Three charges in a plane: finding a lower bound with a short, complete proof

Particles 1 and 2 move in the xy plane with masses 1 and 10 and charges −1 and −1, around a fixed particle 3 of charge 4. The distances of 1 and 2 from 3 are a and b, and from each other u. Throughout, ∇² stands for Σ∇ᵢ²/mᵢ and ∇f·∇g for Σ∇ᵢf·∇ᵢg/mᵢ, summed over the moving particles. E is the ground-state energy. In units with ħ = 1, in which the Coulomb energy of unit charges at unit distance is 1,
  H = −∇²/2 + V, with V = −4/a − 4/b + 1/u.
A large variational calculation gives E ≈ −338.267 (computed), and the continuum starts at −320. The task is to prove a lower bound without a basis set.

The configurations are |a − b| ≤ u ≤ a + b. The cosines of the triangle's angles at 1, 2 and 3 are c₁ = (a² + u² − b²)/(2au), c₂ = (b² + u² − a²)/(2bu) and c = (a² + b² − u²)/(2ab). The lowest state is unique and has no nodes, so it is a function of a, b and u. With Δ = ∇²,
  |∇a|² = 1, |∇b|² = 1/10, |∇u|² = 11/10, ∇a·∇b = 0, ∇a·∇u = c₁, ∇b·∇u = c₂/10, Δa = 1/a, Δb = 1/(10b), Δu = 11/(10u).

The local energy of φ = exp(−S) is
  W = Hφ/φ = V + ΔS/2 − |∇S|²/2.
For any state ψ of this form, integration by parts gives ⟨ψ|H − W|ψ⟩ = ∫|∇ψ − ψ∇φ/φ|²/2 ≥ 0, so E ≥ inf W (Barta's inequality). Here S must be finite inside the region. It may have cusps, but no kink across a surface, which would add a delta function to W. To be checked by hand, the proof must be short, so allow at most 50 terms in the numerator of W minus a constant, as one fraction in a, b and u. Limits are for ε → 0⁺. Proved bounds are rounded outwards.

A beam search adds simple terms to S one at a time, within that limit, with constants sized from the variational calculation. At each step it keeps up to three forms of S, judged by their gap to the computed E and the length of the numerator, and in all it tries about 100. The steps below retrace the start of the winning form, and show in hindsight that all but the last fall short of the final bound. Each new term is compared with others that are picked afterwards, from those that do clearly worse, or from the best few of those that are too long for the search.

Start with S = αa + βb, for which
  W = (α − 8)/(2a) + (β − 80)/(20b) + 1/u − α²/2 − β²/20.
A search over simple configurations finds a few that bound inf W from above.
  At a = ε, b = 0.02, u = 0.02 + ε (particle 1 at 3, in line on opposite sides of 3), εW tends to C₁ = α/2 − 4, which must not be negative.
  At a = 1/ε + ε, b = ε, u = 1/ε (particle 2 at 3, particle 1 far away, in line on the same side of 3), εW tends to C₂ = β/20 − 4, which must not be negative.
  At a = 1/ε, b = 2/ε, u = 1/ε (both far away, in line on the same side of 3), W tends to W₁ = −α²/2 − β²/20.
So inf W ≤ W₁ + 15C₁ + 144C₂ = −α²/2 − β²/20 + 15α/2 + 36β/5 − 636 = −13947/40 − (2α − 15)²/8 − (β − 72)²/20. Whatever the coefficients, that is at most −348.

Some candidates for a term γf, with all the coefficients optimized (computed):
  f | terms in the numerator | best γ | inf W
  ab/(a + b) | 16 | 1.5 | −345.9
  ln(0.02 + a²) | 12 | no gain (meaning under about 1% of what is left to gain)
  (a − b)²/(0.1 + u) | 88 | no gain
  ab/(0.2 + a + b + u) | 92 | no gain
Another candidate within the limit, ab/(a + b + u), does better at this step. But the winning form has f = ab/(a + b), for which Δf = (a − b)(a³ − 10b³)/(10ab(a + b)³), so that S = αa + βb + γab/(a + b).
The winning form has one more term, ln(0.1 + a), which raises inf W to about −342.5 (computed). But no short proof is found beyond this step, so stop here.
This step's optimum has α ≈ 7.20, β ≈ 78.5 and γ ≈ 1.46. To leave room to round the coefficients, aim for E ≥ −347.

Round the coefficients to fractions one at a time, optimizing the rest again. Repeat with larger denominators, and keep the shortest proof found. With S = 22a/3 + 236b/3 + 4ab/(3(a + b)),
  ∂S/∂a = 22/3 + 4b/(3(a + b)) − 4ab/(3(a + b)²) = 2(11a² + 22ab + 13b²)/(3(a + b)²)
  ∂S/∂b = 236/3 + 4a/(3(a + b)) − 4ab/(3(a + b)²) = 4(60a² + 118ab + 59b²)/(3(a + b)²)
  ∂S/∂u = 0
  ΔS = 22/(3a) + 118/(15b) + 2a/(15b(a + b)) + 4b/(3a(a + b)) − 2a/(5(a + b)²) − 4b/(a + b)² + 44ab/(15(a + b)³)
Multiply W + 347 by D = 45abu(a + b)⁴, which is positive, one part at a time:
  D(V + 347) = 45a⁵b − 180a⁵u + 180a⁴b² − 900a⁴bu + 270a³b³ − 1800a³b²u + 180a²b⁴ − 1800a²b³u + 45ab⁵ − 900ab⁴u − 180b⁵u + 15615a⁵bu + 62460a⁴b²u + 93690a³b³u + 62460a²b⁴u + 15615ab⁵u
  DΔS/2 = 180a⁵u + 873a⁴bu + 1719a³b²u + 1668a²b³u + 837ab⁴u + 195b⁵u
  D|∇S|²/2 = 10abu(11a² + 22ab + 13b²)² + 4abu(60a² + 118ab + 59b²)²
    = 15610a⁵bu + 61480a⁴b²u + 91716a³b³u + 61416a²b⁴u + 15614ab⁵u
  N = D(W + 347) = 45a⁵b + 180a⁴b² − 27a⁴bu + 270a³b³ − 81a³b²u + 180a²b⁴ − 132a²b³u + 45ab⁵ − 63ab⁴u + 15b⁵u + 5a⁵bu + 980a⁴b²u + 1974a³b³u + 1044a²b⁴u + ab⁵u
Take out squares, and factors that can't be negative in any configuration:
  N = b³(2a − 3b)²(3a + 25u)/15 + ab(27a³ + 81a²b + 139ab² + 43b³)(a + b − u) + 18a⁵b + 72a⁴b² + 246a³b³/5 + 2a²b⁴/5 + a²b³u/3 + ab⁵/5 + 5a⁵bu + 980a⁴b²u + 1974a³b³u + 1044a²b⁴u + ab⁵u
In the final forms, every term is a product of squares and of factors that are nonnegative in the allowed ranges, so W ≥ −347 everywhere, and E ≥ −347.